Raising a lower bound with dressed operators: 6 electrons in 7 orbitals of TiCl₄ with its Ti–Cl2, Ti–Cl3, Ti–Cl4 and Ti–Cl5 bonds stretched to 4.45 Å

TiCl₄, tetrahedral at the metal, with its Ti–Cl2, Ti–Cl3, Ti–Cl4 and Ti–Cl5 bonds stretched from 2.25 to 4.45 Å. We keep 6 electrons in 7 atom-centred combinations of RHF/def2-SVP orbitals, and freeze the other 84. They are 1 = sd(Ti→Cl3), 2 = p(Cl3→Ti), 3 = sd(Ti→Cl4), 4 = p(Cl4→Ti), 5 = sd(Ti→Cl5), 6 = p(Cl5→Ti), 7 = dx²−y²(Ti).

Let a_p and b_p remove an up and a down electron from orbital p, and E_pq = a_p†a_q + b_p†b_q. Then H = Σ h_pq E_pq + ½ Σ (pq|rs) (E_pq E_rs − δ_qr E_ps) is defined by these rounded integrals, with h_pq = h_qp and (pq|rs) = (qp|rs) = (rs|pq). Any others are set to zero. That can drop small repulsion integrals. With that and the rounding, this H is only a model of the active space. Energies are in millihartree.
h11 = −1502, h22 = −1110, h33 = −1502, h44 = −1110, h55 = −1502, h66 = −1110, h77 = −1587, h12 = −7, h13 = 86, h14 = −10, h15 = 86, h16 = −10, h23 = −10, h24 = 1, h25 = −10, h26 = 1, h34 = −7, h35 = 86, h36 = −10, h37 = −6, h45 = −10, h46 = 1, h47 = 1, h56 = −7, h57 = 6, h67 = −1
(11|11) = 495, (11|22) = 136, (11|33) = 451, (11|44) = 124, (11|55) = 451, (11|66) = 124, (11|77) = 518, (22|22) = 509, (22|33) = 124, (22|44) = 76, (22|55) = 124, (22|66) = 76, (22|77) = 127, (33|33) = 495, (33|44) = 136, (33|55) = 451, (33|66) = 124, (33|77) = 518, (44|44) = 509, (44|55) = 124, (44|66) = 76, (44|77) = 127, (55|55) = 495, (55|66) = 136, (55|77) = 518, (66|66) = 509, (66|77) = 127, (77|77) = 635
(13|13) = 27, (15|15) = 27, (17|17) = 18, (35|35) = 27, (37|37) = 18, (57|57) = 18
(11|13) = −60, (11|14) = 2, (11|15) = −60, (11|16) = 2, (11|23) = 3, (11|25) = 3, (11|34) = −3, (11|35) = −53, (11|36) = 2, (11|37) = 8, (11|45) = 2, (11|56) = −3, (11|57) = −7, (22|23) = 2, (22|25) = 2, (22|35) = −2, (33|12) = −3, (33|13) = −60, (33|14) = 3, (33|15) = −53, (33|16) = 2, (33|17) = 8, (33|23) = 2, (33|25) = 2, (33|35) = −60, (33|36) = 2, (33|45) = 3, (33|56) = −3, (44|14) = 2, (44|15) = −2, (44|45) = 2, (55|12) = −3, (55|13) = −53, (55|14) = 2, (55|15) = −60, (55|16) = 3, (55|17) = −7, (55|23) = 2, (55|25) = 2, (55|34) = −3, (55|35) = −60, (55|36) = 3, (55|45) = 2, (66|13) = −2, (66|16) = 2, (66|36) = 2, (77|12) = −3, (77|13) = −73, (77|14) = 3, (77|15) = −73, (77|16) = 3, (77|23) = 4, (77|25) = 4, (77|34) = −3, (77|35) = −62, (77|36) = 3, (77|45) = 3, (77|56) = −3
(13|15) = 10, (13|35) = 10, (13|57) = 3, (15|35) = 10, (15|37) = −3, (37|57) = −6

E₀ is the lowest energy of this finite-basis H for 6 electrons with total spin 0. ⟨H⟩ is linear in the moments γ_pq = ⟨E_pq⟩ and Γ(pq|rs) = ⟨E_pq E_rs⟩ − δ_qr γ_ps, the spin-free one- and two-electron reduced density matrices (RDMs). As H is real, we can take the state to be real, with γ_pq = γ_qp and Γ(pq|rs) = Γ(rs|pq) = Γ(qp|sr). Minimizing ⟨H⟩ over all values of the moments that meet a chosen set of necessary conditions is a semidefinite program, and gives a lower bound (the variational 2-RDM method, or bootstrap).

Our operators are the excitations E_pq, the triplet excitations M_pq = √6 b_p†a_q, the singlet pairs S_pq = b_q a_p + b_p a_q, the triplet pairs T_pq = √6 a_q a_p, the hole pairs S† and T†, and c_p = √2 a_p and c†. The square roots only clear fractions. Averaging a state over all directions of its spin leaves γ and Γ unchanged, so we always do so, for trial states too. Then γ and Γ determine the averages of our operators' products. Normal ordering gives
⟨E_pq†E_rs⟩ = δ_pr γ_qs + Γ(qp|rs)
⟨M_pq†M_rs⟩ = 3δ_pr γ_qs − Γ(qp|rs) − 2Γ(qs|rp)
⟨S_pq†S_rs⟩ = Γ(pr|qs) + Γ(ps|qr)
⟨T_pq†T_rs⟩ = Γ(pr|qs) − Γ(ps|qr)
For holes, add 2δ_pq w_rs + 2δ_rs w_pq − δ_ps w_rq − δ_rq w_ps to each Γ(pq|rs), where w = δ − γ.

The N-representability conditions that we impose are:
- Sum rules, two for the number of electrons and one for the total spin: Σ γ_pp = 6, Σ_r Γ(pq|rr) = 5γ_pq and Σ_r Γ(pr|rq) = −γ_pq.
- Box bounds: 0 ≤ γ_pp ≤ 2, 0 ≤ Γ(pp|qq) ≤ 4, and any other γ is within ±1 and Γ within ±2.
- ⟨A†A⟩ ≥ 0 for each single operator A above.
- The square O†O has ⟨O†O⟩ ≥ 0 for every real combination O of the operators in a chosen basis, so that their moment matrix ⟨A†B⟩ is positive semidefinite. It has a block for each type of operator, and the constant 1 counts as type E. Complete blocks give the P (S, T), Q (S†, T†) and G (E, M) conditions.

This H is small enough to diagonalize, so we do that first. To make a trial state, we take the main kets of the exact lowest state, and optimize and round their amplitudes. This trial state, which we don't normalize, gives an upper bound. In its kets, pq creates the singlet pair a_p†b_q† + a_q†b_p†, and pp creates a_p†b_p†.
ψ = 20|12 34 56⟩ + 16|14 25 36⟩ + 16|16 23 45⟩ + 14|12 34 66⟩ + 14|12 44 56⟩ + 14|22 34 56⟩ + 7|13 24 66⟩ + 7|15 26 44⟩ + 7|22 35 46⟩ − 6|12 36 44⟩ − 6|12 45 66⟩ − 6|14 22 56⟩ − 6|16 22 34⟩ − 6|23 44 56⟩ − 6|25 34 66⟩ − 3|13 22 46⟩ − 3|13 26 44⟩ − 3|15 22 46⟩ − 3|15 24 66⟩ − 3|24 35 66⟩ − 3|26 35 44⟩ − 2|24 33 56⟩ − 2|26 34 55⟩ + |11 34 56⟩ + |12 33 56⟩ + |12 34 55⟩
Its energy is U ≈ −5197.725. The orbitals hold 0.94, 1.06, 0.94, 1.06, 0.94, 1.06 and 0.00 electrons. By the gap we mean U minus the lower bound, and by a gain or loss a rise or fall of the lower bound. We also solve with complete blocks beforehand, and use that bound and E₀ to judge our progress and decide when to stop.

We start with the operators that act only within orbitals {1, 2, 3, 4, 5, 7}:
Block E: all but E16, E26, E36, E46, E56, E61, E62, E63, E64, E65, E66, E67 and E76
Block M: all but M16, M26, M36, M46, M56, M61, M62, M63, M64, M65, M66, M67 and M76
Block S: all but S16, S26, S36, S46, S56, S66 and S67
Block S†: all but S16†, S26†, S36†, S46†, S56†, S66† and S67†
Block T: all but T16, T26, T36, T46, T56 and T67
Block T†: all but T16†, T26†, T36†, T46†, T56† and T67†
Block c: all but c6
Block c†: all but c6†
The bound is then −5315.9.

The solver's cost grows with the size of the moment matrix, so here we add dressed operators: fixed combinations of up to 5 terms, each of which takes only one row. To find candidates, we take the matrix that each block would have if it were complete, as 1 − θ times its value at the minimizer plus θ times its value in ψ. We search it for small submatrices with a negative eigenvalue, and round the lowest eigenvectors of the most promising. There are three ways to use each: imposing only its own square, adding it to the basis as one operator, so that it can mix with the others in its block, and adding each of its terms separately. Each way includes the one before. At each step we try each candidate as one operator, and keep the one that gains most. Afterwards we compare the three ways for the winner and a random sample of the others. Choices are made before rounding, and ties or very near ties are broken arbitrarily. Gains, losses and computed bounds follow from the rounded gaps, so a very small gain or loss shows as zero. Moments, matrix entries, weights and other diagnostics are each rounded from unrounded values, so they can disagree in the last digits, or show as zero when small. Numbers are computed in floating point unless they are called proved. Proved bounds are rounded outwards, and the windows between them come from the printed numbers. By the minimizer we mean the optimal moments, taken near their analytic centre if they aren't unique.

The dual solution is a certificate: it writes ⟨H⟩ as the bound plus nonnegative terms, such as weighted squares. A term's slack is its value in ψ, so the slacks add up to the gap and show where the bound, or ψ, falls short. In a tight certificate, an operator's square can therefore have a large weight only if the operator nearly annihilates ψ. A certificate's split into squares isn't unique, so squares that we quote in different places can come from different splits.

Step 1. The gap is 118.2. We try 27 candidates, and show 6.
Terms with most slack, taking at most one from each block: the square of E77 + 0.83 E55 + 0.82 E33 − 2.26 + … with weight 204 has 13; 6.0(2 − Γ(56|77)) has 12; 14(1 − γ56) has 11.
The off-diagonal moments that lower the minimizer's energy most, relative to ψ, are Γ(13|55) = 0.11 (−0.04 in ψ; coefficient −106 in ⟨H⟩, counting every term with this moment), Γ(15|33) = 0.08 (−0.04 in ψ; coefficient −106 in ⟨H⟩), Γ(36|55) = −2 (0.09 in ψ; coefficient 6 in ⟨H⟩) and Γ(16|55) = −2 (0.09 in ψ; coefficient 6 in ⟨H⟩).
The minimizer has Γ(16|77) = −2 (0.00 in ψ; coefficient 6 in ⟨H⟩) and Γ(36|77) = −2 (0.00 in ψ; coefficient 6 in ⟨H⟩). For A = S67, B = S17, C = S37 and D = S57,
⟨A†A⟩ = Γ(66|77) + Γ(67|76) = 0.30
⟨A†B⟩ = Γ(16|77) + Γ(17|76) = −2, ⟨B†B⟩ = Γ(11|77) + Γ(17|71) = 0.01
⟨A†C⟩ = Γ(36|77) + Γ(37|76) = −2, ⟨B†C⟩ = Γ(13|77) + Γ(17|73) = 0.01, ⟨C†C⟩ = Γ(33|77) + Γ(37|73) = 0.01
⟨A†D⟩ = Γ(56|77) + Γ(57|76) = 1.92, ⟨B†D⟩ = Γ(15|77) + Γ(17|75) = 0.01, ⟨C†D⟩ = Γ(35|77) + Γ(37|75) = 0.01, ⟨D†D⟩ = Γ(55|77) + Γ(57|75) = 0.01
So O = A + 0.6B + 0.6C − 0.6D has ⟨O†O⟩ = −6.8, against 0 in ψ.
θ | O | ⟨O†O⟩ | in ψ | gain from its square | as one operator | as separate terms
0 | E61 + E63 − 0.9 E44 + 0.9 E55 + 0.9 E77 | −20 | 2.3 | 21.4 | 36.6 | 36.6
0 | E55 − 0.9 E44 + 0.9 E61 + 0.9 E63 | −12 | 1.9 | 13.2 | 36.6 | 36.6
0 | S67 + 0.6 S17 + 0.6 S37 − 0.6 S57 | −6.8 | 0 | 0.0 | 0.0 | 0.0
0.7 | S66† + 0.9 S55† + 0.9 S56† | −7.2 | 0.52 | 0.0 | 0.0 | 0.0
0 | c6 − 0.8 c7 − 0.6 c5 + 0.5 c2 + 0.5 c4 | −3.0 | 1.6 | 3.6 | 6.2 | 6.2
0.7 | c7 − 0.4 c6 + 0.2 c5 − 0.1 c2 − 0.1 c4 | −0.78 | 0.19 | 1.8 | 6.2 | 6.2
We keep E61 + E63 − 0.9 E44 + 0.9 E55 + 0.9 E77. To see why E55 and E44 go together, note that E55|12 34 56⟩ = E44|12 34 56⟩. So this ket of ψ is annihilated by E55 − E44. Its square averages to 0.14 in ψ, against 0.94 for E55 alone.

Step 2. The gap is 81.6. We try 29 candidates, and show 6.
Slack in each block or other part of the certificate, leaving out any that rounds to zero: box bounds 50, E 28, M 2, S 1, S† 1.
Off the diagonal, the energy is lowered most by Γ(13|55) = 0.11 (−0.04 in ψ; coefficient −106 in ⟨H⟩), γ16 = 0.88 (0.09 in ψ; coefficient −20 in ⟨H⟩), γ36 = 0.88 (0.09 in ψ; coefficient −20 in ⟨H⟩) and Γ(56|77) = 2 (0.00 in ψ; coefficient −6 in ⟨H⟩).
The minimizer has Γ(56|77) = 2 (0.00 in ψ; coefficient −6 in ⟨H⟩), γ55 = 0.91, γ66 = 1.03, γ77 = 0.06, Γ(56|56) = 0, Γ(56|65) = 0.27 and Γ(77|77) = 0.01. For O = E77 − 0.6 E56 − 0.6 E65,
⟨O†O⟩ = [γ77 + Γ(77|77)] + 0.36[γ66 + Γ(56|65)] + 0.36[γ55 + Γ(56|65)] − 2.4Γ(56|77) + 0.72Γ(56|56) = 0.07 + 0.47 + 0.42 − 4.80 + 0.00 = −3.84, against 1.0 in ψ.
θ | O | ⟨O†O⟩ | in ψ | gain from its square | as one operator | as separate terms
0 | E56 + E65 − E77 − 0.7 E11 − 0.7 E33 | −15 | 3.2 | 15.8 | 26.6 | 44.5
0 | E77 − 0.6 E56 − 0.6 E65 | −3.8 | 1.0 | 5.7 | 26.6 | 44.5
0.7 | E77 + 0.5 E11 − 0.5 E56 + 0.5 E64 − 0.5 E65 | −6.2 | 0.68 | 0.1 | 3.7 | 46.2
0.7 | M57 + M67 − 0.3 M56 | −8.6 | 0.08 | 0.0 | 1.3 | 8.7
0 | S67 − 0.9 S57 − 0.4 S77 | −4.1 | 0 | 0.0 | 0.0 | 0.0
0 | T57 − T67 | −4.1 | 0 | 0.0 | 0.0 | 0.0
We keep E56 + E65 − E77 − 0.7 E11 − 0.7 E33.

Step 3. The gap is 55.0. We try 28 candidates, and show 5.
Slack by part: box bounds 19, E 32, M 2, S 1, S† 1.
Terms with most slack: the square of E77 + 0.86 E11 + 0.86 E33 − 2.27 + … with weight 136 has 18; 15(1 − γ56) has 12.
Off the diagonal, the energy is lowered most by Γ(15|33) = 0.09 (−0.04 in ψ; coefficient −106 in ⟨H⟩), γ36 = 0.76 (0.09 in ψ; coefficient −20 in ⟨H⟩), γ16 = 0.68 (0.09 in ψ; coefficient −20 in ⟨H⟩) and Γ(13|55) = 0.06 (−0.04 in ψ; coefficient −106 in ⟨H⟩).
The minimizer has Γ(56|56) = 2 (0.01 in ψ; coefficient 0 in ⟨H⟩), γ55 = 0.85, γ66 = 1.03, Γ(55|66) = 0.82 and Γ(56|65) = 0.67. For O = M56 + M65,
⟨O†O⟩ = [3γ66 − 2Γ(55|66) − Γ(56|65)] + [3γ55 − 2Γ(55|66) − Γ(56|65)] − 6Γ(56|56) = 0.78 + 0.24 − 12.00 = −10.98, against 1.4 in ψ.
θ | O | ⟨O†O⟩ | in ψ | gain from its square | as one operator | as separate terms
0 | E66 + 0.7 E62 + 0.7 E64 − 0.6 E67 − 0.4 E65 | −6.1 | 1.3 | 0.0 | 5.5 | 21.8
0 | M56 + M65 | −11 | 1.4 | 9.8 | 12.6 | 17.4
0.7 | M65 + 0.9 M56 | −10 | 1.2 | 9.9 | 11.6 | 17.4
0 | S66 − 0.6 S56 | −0.69 | 0.19 | 3.5 | 10.4 | 12.5
0 | T56 − 0.6 T57 − 0.5 T25 − 0.5 T45 + 0.4 T35 | −4.8 | 1.0 | 0.0 | 0.0 | 0.0
We keep M56 + M65.

If a square averages to −v at the minimizer, forcing it up to zero should raise the bound by about kv²/2, where k is its stiffness. A new operator often gains more than that, since it allows other squares too. One extra solve gives the stiffness of every square: 1/k = gᵀ(∇²Φ)⁻¹g, where g is the gradient of that average with respect to the independent moments, and Φ = −μ Σ log det is the interior-point solver's barrier, summed over the blocks and scalar inequalities, at the central path's point with μ = gap/200. These estimates can be a poor guide, so we leave them out at steps where box bounds account for much of the gap.

Step 4. The gap is 42.4. We try 28 candidates, and show 5.
The minimizer has Γ(36|56) = 0.48 (0.00 in ψ; coefficient 0 in ⟨H⟩). For A = S66† and B = S35†,
⟨A†A⟩ = 4 − 4γ66 + 2Γ(66|66) = 0
⟨A†B⟩ = 2Γ(36|56) = 0.96, ⟨B†B⟩ = 2 − γ33 − γ55 + Γ(33|55) + Γ(35|53) = 0.32
So O = A − 0.8B has ⟨O†O⟩ = −1.3, against 0.08 in ψ.
θ | O | ⟨O†O⟩ | in ψ | k | kv²/2 | gain from its square | as one operator | as separate terms
0 | E26 + E46 + 0.7 E55 | −0.75 | 0.67 | 0.081 | <0.1 | 0.0 | 0.3 | 0.4
0 | S66† − 0.6 S15† − 0.6 S35† + 0.2 S56† | −2.3 | 0.20 | 0.29 | 0.8 | 0.9 | 7.7 | 8.3
0 | S66† − 0.8 S35† | −1.3 | 0.08 | 0.023 | <0.1 | 0.0 | 0.8 | 0.8
0 | T56† − 0.6 T15† − 0.6 T16† − 0.6 T35† − 0.6 T36† | −1.5 | 2.0 | 0.69 | 0.8 | 0.9 | 0.9 | 1.0
0 | c6 − 0.9 c5 − 0.8 c7 − 0.4 c1 + 0.4 c2 | −0.20 | 1.5 | 4.6 | 0.1 | 0.1 | 0.9 | 0.9
We keep S66† − 0.6 S15† − 0.6 S35† + 0.2 S56†.

Step 5. The gap is 34.7. We try 25 candidates, and show 6.
Terms with most slack: the square of E77 + 0.83 E55 + 0.83 E33 − 2.05 + … with weight 171 has 16; the square of M56 + M65 − 0.72 M55 − 0.47 M22 + … with weight 2.7 has 5.
Off the diagonal, the energy is lowered most by Γ(15|33) = 0.10 (−0.04 in ψ; coefficient −106 in ⟨H⟩), Γ(13|55) = 0.09 (−0.04 in ψ; coefficient −106 in ⟨H⟩) and Γ(15|77) = 0.08 (0.00 in ψ; coefficient −146 in ⟨H⟩).
The minimizer has Γ(26|64) = −0.27 (0.00 in ψ; coefficient 0 in ⟨H⟩) and Γ(26|55) = −0.22 (0.03 in ψ; coefficient 0 in ⟨H⟩). For A = E62, B = E64 and C = E55,
⟨A†A⟩ = γ22 + Γ(26|62) = 0.13
⟨A†B⟩ = γ24 + Γ(26|64) = −0.32, ⟨B†B⟩ = γ44 + Γ(46|64) = 0.13
⟨A†C⟩ = Γ(26|55) = −0.22, ⟨B†C⟩ = Γ(46|55) = −0.20, ⟨C†C⟩ = γ55 + Γ(55|55) = 0.90
So O = A + B + 0.4C has ⟨O†O⟩ = −0.57, against 0.42 in ψ.
θ | O | ⟨O†O⟩ | in ψ | k | kv²/2 | gain from its square | as one operator | as separate terms
0 | E62 + E64 + 0.4 E55 | −0.57 | 0.42 | 0.18 | <0.1 | 0.0 | 0.4 | 0.4
0 | S66 − 0.7 S56 + 0.6 S26 + 0.5 S15 + 0.5 S46 | −1.2 | 0.45 | 0.010 | <0.1 | 0.0 | 0.0 | 1.7
0.7 | S66† + 0.2 S16† + 0.2 S36† | −0.51 | 0.10 | 15 | 2.0 | 1.7 | 2.3 | 3.5
0 | T15 − T16 + T56 − 0.9 T25 − 0.5 T45 | −2.5 | 2.2 | 0.022 | 0.1 | 0.0 | 0.0 | 0.1
0.7 | T67 − 0.9 T57 − 0.6 T27 − 0.6 T47 | −0.62 | 0 | 0.021 | <0.1 | 0.0 | 0.0 | 0.0
0.7 | T57 − 0.9 T67 | −0.23 | 0 | 2.4 | 0.1 | 0.0 | 0.0 | 0.0
We keep S66† + 0.2 S16† + 0.2 S36†.

Step 6. The gap is 32.4. We try 24 candidates, and show 5.
The minimizer has Γ(34|36) = −0.27 (0.00 in ψ; coefficient 0 in ⟨H⟩), Γ(33|33) = 0.03, Γ(44|66) = 1.19 and Γ(46|64) = −0.96. For O = S33 + 0.9 S46,
⟨O†O⟩ = 2Γ(33|33) + 0.81[Γ(44|66) + Γ(46|64)] + 3.6Γ(34|36) = 0.06 + 0.19 − 0.97 = −0.72, against 0.11 in ψ.
θ | O | ⟨O†O⟩ | in ψ | k | kv²/2 | gain from its square | as one operator | as separate terms
0 | E62 − 0.9 E51 + 0.7 E64 − 0.6 E61 + 0.3 E55 | −0.79 | 0.27 | 0.056 | <0.1 | 0.0 | 0.2 | 0.5
0 | S33 + S46 − 0.4 S45 + 0.3 S35 | −1.2 | 0.16 | 0.010 | <0.1 | 0.0 | 0.1 | 0.1
0 | S33 + 0.9 S46 | −0.72 | 0.11 | 0.012 | <0.1 | 0.0 | 0.1 | 0.1
0 | S66 − 0.8 S56 | −0.53 | 0.39 | 38 | 5.3 | 1.4 | 1.5 | 1.7
0.7 | S46† + 0.6 S33† + 0.3 S13† + 0.2 S34† + 0.1 S36† | −0.68 | 0.054 | 0.039 | <0.1 | 0.0 | 0.2 | 0.2
We keep S66 − 0.8 S56.

Step 7. The gap is 30.9. We try 25 candidates, and show 5.
The minimizer has Γ(55|67) = 0.32 (0.00 in ψ; coefficient 0 in ⟨H⟩) and Γ(56|75) = −0.31 (0.00 in ψ; coefficient 0 in ⟨H⟩). For A = T57, B = T56, C = T17 and D = T36,
⟨A†A⟩ = Γ(55|77) − Γ(57|75) = 0.15
⟨A†B⟩ = Γ(55|67) − Γ(56|75) = 0.62, ⟨B†B⟩ = Γ(55|66) − Γ(56|65) = 0.23
⟨A†C⟩ = Γ(15|77) − Γ(17|75) = 0.11, ⟨B†C⟩ = Γ(15|76) − Γ(16|75) = −0.06, ⟨C†C⟩ = Γ(11|77) − Γ(17|71) = 0.14
⟨A†D⟩ = Γ(35|67) − Γ(37|65) = −0.19, ⟨B†D⟩ = Γ(35|66) − Γ(36|65) = 0.17, ⟨C†D⟩ = Γ(13|76) − Γ(16|73) = 0.23, ⟨D†D⟩ = Γ(33|66) − Γ(36|63) = 1.10
So O = A − 0.9B − 0.3C + 0.3D has ⟨O†O⟩ = −1.0, against 0.57 in ψ.
θ | O | ⟨O†O⟩ | in ψ | k | kv²/2 | gain from its square | as one operator | as separate terms
0.7 | E62 + E64 − 0.3 E61 − 0.3 E63 | −0.53 | 0.055 | 0.84 | 0.1 | 0.1 | 0.5 | 0.6
0 | S66 − 0.6 S56 − 0.3 S16 − 0.3 S36 | −0.25 | 0.12 | 21 | 0.7 | 0.5 | 0.8 | 1.0
0 | S66† − 0.1 S55† | −0.014 | 0.0011 | 2300 | 0.2 | 0.3 | 1.0 | 1.0
0 | T57 − 0.9 T56 − 0.3 T17 + 0.3 T36 | −1.0 | 0.57 | 0.089 | <0.1 | 0.0 | 0.0 | 0.2
0.7 | T57 − 0.4 T67 − 0.3 T56 | −0.31 | 0.051 | 1.7 | 0.1 | 0.1 | 0.1 | 0.2
We keep S66† − 0.1 S55†. Note that S66†|12 34 55⟩ = S55†|12 34 66⟩. These kets have amplitudes 1 and 14 in ψ, so they cancel in S66† − 0.071 S55†. Its square averages to 0.00063 in ψ, against 0.0012 for S66† alone.

Step 8. The gap is 29.89. We try 24 candidates, and show 5.
Slack by part: E 21.6, M 4.5, S 2.3, S† 1.1, T 0.4.
The minimizer has Γ(34|36) = −0.32 (0.00 in ψ; coefficient 0 in ⟨H⟩), γ33 = 0.85, γ44 = 1.08, γ66 = 1.16, Γ(33|33) = 0.03, Γ(44|66) = 1.20 and Γ(46|64) = −0.96. For O = S46† + 0.6 S33†,
⟨O†O⟩ = [2 − γ44 − γ66 + Γ(44|66) + Γ(46|64)] + 0.36[4 − 4γ33 + 2Γ(33|33)] + 2.4Γ(34|36) = 0.00 + 0.24 − 0.77 = −0.53, against 0.10 in ψ.
θ | O | ⟨O†O⟩ | in ψ | k | kv²/2 | gain from its square | as one operator | as separate terms
0.7 | E62 + E64 − 0.3 E61 − 0.3 E63 | −0.51 | 0.055 | 0.85 | 0.11 | 0.07 | 0.45 | 0.55
0 | E64 + 0.9 E62 − 0.5 E55 − 0.5 E63 + 0.5 E66 | −1.0 | 0.32 | 0.050 | 0.03 | 0.00 | 0.40 | 0.55
0.7 | M67 − 0.7 M27 − 0.6 M47 + 0.3 M77 | −0.55 | 0 | 0.0045 | <0.01 | 0.00 | 0.02 | 0.02
0.7 | M67 − 0.8 M27 − 0.7 M47 | −0.52 | 0 | 0.0040 | <0.01 | 0.00 | 0.02 | 0.02
0 | S46† + 0.6 S33† | −0.53 | 0.10 | 0.026 | <0.01 | 0.00 | 0.19 | 0.19
We keep E62 + E64 − 0.3 E61 − 0.3 E63.

Step 9. The gap is 29.44. We try 24 candidates, and show 5.
The minimizer has Γ(34|36) = −0.38 (0.00 in ψ; coefficient 0 in ⟨H⟩). For A = M34, B = M63 and C = M33,
⟨A†A⟩ = 3γ44 − 2Γ(33|44) − Γ(34|43) = 0.84
⟨A†B⟩ = −3Γ(34|36) = 1.14, ⟨B†B⟩ = 3γ33 − 2Γ(33|66) − Γ(36|63) = 0.60
⟨A†C⟩ = 3γ34 − 3Γ(33|34) = 0.95, ⟨B†C⟩ = −3Γ(33|36) = −0.37, ⟨C†C⟩ = 3γ33 − 3Γ(33|33) = 2.47
So O = A − B − 0.4C has ⟨O†O⟩ = −1.5, against 1.4 in ψ.
θ | O | ⟨O†O⟩ | in ψ | k | kv²/2 | gain from its square | as one operator | as separate terms
0 | M34 − M63 − 0.4 M33 | −1.5 | 1.4 | 0.0039 | <0.01 | 0.00 | 0.00 | 0.00
0.7 | S33 + 0.7 S46 | −0.88 | 0.072 | 0.019 | 0.01 | 0.00 | 0.09 | 0.09
0.7 | S33 + 0.9 S46 − 0.7 S11 − 0.6 S26 − 0.2 S45 | −2.2 | 0.08 | 0.0052 | 0.01 | 0.00 | 0.02 | 0.21
0 | T56 − T57 | −1.3 | 0.57 | 0.22 | 0.19 | 0.11 | 0.17 | 0.17
0.7 | T57 − 0.5 T56 | −0.58 | 0.14 | 0.84 | 0.14 | 0.09 | 0.17 | 0.17
We keep T56 − T57. Since T57 takes an electron from the nearly empty dx²−y²(Ti), it nearly annihilates ψ, and its square averages to about 0 there.

Step 10. The gap is 29.27. We try 24 candidates, and show 4.
The minimizer has Γ(34|36) = −0.39 (0.00 in ψ; coefficient 0 in ⟨H⟩). For A = S46†, B = S33†, C = S13† and D = S34†,
⟨A†A⟩ = 2 − γ44 − γ66 + Γ(44|66) + Γ(46|64) = 0
⟨A†B⟩ = 2Γ(34|36) = −0.78, ⟨B†B⟩ = 4 − 4γ33 + 2Γ(33|33) = 0.64
⟨A†C⟩ = Γ(14|36) + Γ(16|34) = −0.33, ⟨B†C⟩ = −2γ13 + 2Γ(13|33) = −0.14, ⟨C†C⟩ = 2 − γ11 − γ33 + Γ(11|33) + Γ(13|31) = 0.38
⟨A†D⟩ = −γ36 + Γ(34|46) + Γ(36|44) = −0.19, ⟨B†D⟩ = −2γ34 + 2Γ(33|34) = −0.64, ⟨C†D⟩ = −γ14 + Γ(13|34) + Γ(14|33) = −0.08, ⟨D†D⟩ = 2 − γ33 − γ44 + Γ(33|44) + Γ(34|43) = 1.62
So O = A + 0.7B + 0.4C + 0.3D has ⟨O†O⟩ = −1.3, against 0.11 in ψ.
θ | O | ⟨O†O⟩ | in ψ | k | kv²/2 | gain from its square | as one operator | as separate terms
0.7 | S33 + 0.8 S46 | −1.0 | 0.09 | 0.014 | 0.01 | 0.00 | 0.12 | 0.12
0 | S46† + 0.7 S33† + 0.4 S13† + 0.3 S34† | −1.3 | 0.11 | 0.026 | 0.02 | 0.00 | 0.17 | 0.17
0.7 | T57 − 0.8 T67 − 0.5 T17 | −0.14 | 0 | 0.11 | <0.01 | 0.00 | 0.01 | 0.01
0 | T56† − 0.3 T35† − 0.2 T15† − 0.2 T36† | −0.12 | 0.73 | 3.9 | 0.03 | 0.03 | 0.04 | 0.06
We keep S46† + 0.7 S33† + 0.4 S13† + 0.3 S34†.

Step 11. The gap is 29.10. We try 23 candidates, and show 5.
The minimizer has Γ(26|64) = 0.11 (0.00 in ψ; coefficient 0 in ⟨H⟩) and γ66 = 1.16 (1.06 in ψ). For A = S26† and B = S46†,
⟨A†A⟩ = 2 − γ22 − γ66 + Γ(22|66) + Γ(26|62) = 0
⟨A†B⟩ = −γ24 + Γ(24|66) + Γ(26|64) = 0.16, ⟨B†B⟩ = 2 − γ44 − γ66 + Γ(44|66) + Γ(46|64) = 0.07
So O = A − 0.8B has ⟨O†O⟩ = −0.21, against 0.013 in ψ.
θ | O | ⟨O†O⟩ | in ψ | k | kv²/2 | gain from its square | as one operator | as separate terms
0.7 | M67 − 0.6 M27 − 0.4 M17 − 0.4 M37 − 0.4 M47 | −0.64 | 0 | 0.030 | 0.01 | 0.00 | 0.00 | 0.00
0.7 | M67 − 0.9 M27 − 0.5 M47 | −0.43 | 0 | 0.019 | <0.01 | 0.00 | 0.00 | 0.00
0 | S26† + 0.6 S11† − 0.5 S66† + 0.4 S13† + 0.2 S12† | −1.2 | 0.10 | 0.037 | 0.03 | 0.00 | 0.38 | 0.38
0 | S26† − 0.8 S46† | −0.21 | 0.013 | 1.7 | 0.04 | 0.03 | 0.38 | 0.38
0.7 | T57 − 0.7 T67 − 0.4 T17 + 0.4 T37 | −0.094 | 0 | 0.10 | <0.01 | 0.00 | 0.00 | 0.00
We keep S26† + 0.6 S11† − 0.5 S66† + 0.4 S13† + 0.2 S12†.

With 11 dressed operators, the bound is −5226.45 and the gap is 28.72. We stop here, because our limited search finds no candidate that gains much, though a wider one might. The operators' squares alone would leave a gap of 75.7, and their separate terms (17 new operators) would leave 23.64.
For comparison, a greedy search with up to 11 plain operators picks these, with the gap after each: E65 → 95.4; E63 → 76.7; E61 → 55.3; E56 → 37.1; E16 → 33.0; E36 → 29.71; M56 and M65 → 26.40; S66† → 25.47; S56† → 25.08; S26 → 24.73.

Completing every block, which gives all of P, Q and G, would leave a gap of 20.67. Adding the T1 and T2 conditions as well, ⟨O†O + OO†⟩ ≥ 0 for every cubic O, would leave 10.93.

The sum-of-squares certificate for the conditions that we chose, rounded to rational numbers and verified in exact arithmetic, proves E₀ ≥ −5226.45. These are some of its main squares:
weight | operator | slack
203 | E77 + 0.83 E11 + 0.83 E33 − 2.24 + … | 14.1
39 | S66† + 0.17 S56† + 0.16 S55† + 0.09 S15† + … | 0.5
30 | E44 + 0.22 E33 + 0.2 E22 − 1.39 + … | 1.0
29 | E22 + 0.25 E11 − 0.16 E55 − 1.15 + … | 0.9
0.95 | M56 + M65 − 0.59 M55 − 0.3 M77 + … | 1.5
0.36 | M44 + 0.99 M77 + 0.94 M22 + 0.91 M33 + … | 0.8

With the trial state, we have proved −5226.45 ≤ E₀ ≤ −5197.72, a window of 28.73. Our earlier diagonalization gave E₀ ≈ −5199.32, so the lower bound is off by 27.13 and the upper by 1.60.